Frustrating spins 1/2 on a gyroelongated triangular bipyramid

All 8 sites have spin s = 1/2. H = Σ J Sᵢ·Sⱼ over 18 bonds:
J = 3 on 1–4, 1–5, 2–5, 2–6, 3–4, 3–6
J = 1 on 1–7, 2–7, 3–7, 4–8, 5–8, 6–8
J = x on 1–2, 1–3, 2–3, 4–5, 4–6, 5–6
As x rises from 0, bound the first point x* at which the ground state's total spin changes.

Bounds are rounded outwards (lower ones down, upper ones up), and the intercepts and slopes of the states' lines are rounded up.

Write H = A + xB. For x ≤ 0, Lieb–Mattis applies to the sublattices {1,2,3,8} and {4,5,6,7}, of spins 4×1/2 = 2 and 4×1/2 = 2, so S = 0. Let E be the lowest energy with S = 0, and F that of the other 4 sectors. Certified diagonalization (<0.1 s) gives, at x = 0:
S | multiplets | energy ≥ | slope ⟨B⟩ ≤
0 | 14 | −9.793 | 1.263
1 | 28 | −8.908 | 1.260
2 | 20 | −6.090 | 1.162
3 | 7 | −0.646 | 1.501
The one sector left out has energy ≥ 5.999.

Split B into solvable pieces, with S(…) summing spins:
  0.5 S(1,2,3)² ≥ 0.5×(1/2)×(3/2) = 0.375; likewise S(4,5,6)²
Subtract the squares' s(s+1) terms, 3×0.75 = 2.25. So B ≥ 2×0.375 − 2.25 = −1.5. By Weyl, F ≥ −8.908 − 1.5x while E's state at x = 0 gives E ≤ −9.792 + 1.263x, so x* ≥ 0.884/2.763 ≥ 0.319.

E and F are concave, so they lie above their chords and below their states' lines ⟨A⟩ + x⟨B⟩. The spin holds while one of E's lines is under F's chords, and has changed once one of F's lines is under E's chords.
x = 2: E ≥ −7.8 with line −8.815 + 0.508x, and F ≥ −7.542 (S = 1) with line −4.541 − 1.499x.
  [0, 2] is safe: at worst, where two of E's lines meet at 0.977/0.755, −8.157 < −8.025.

So S = 0 for every x up to 2, and x* is larger, if it exists. Classical spins start to cant near 1.33. Further diagonalization finds a ground state with S = 0 at x = 3, 5 and 10.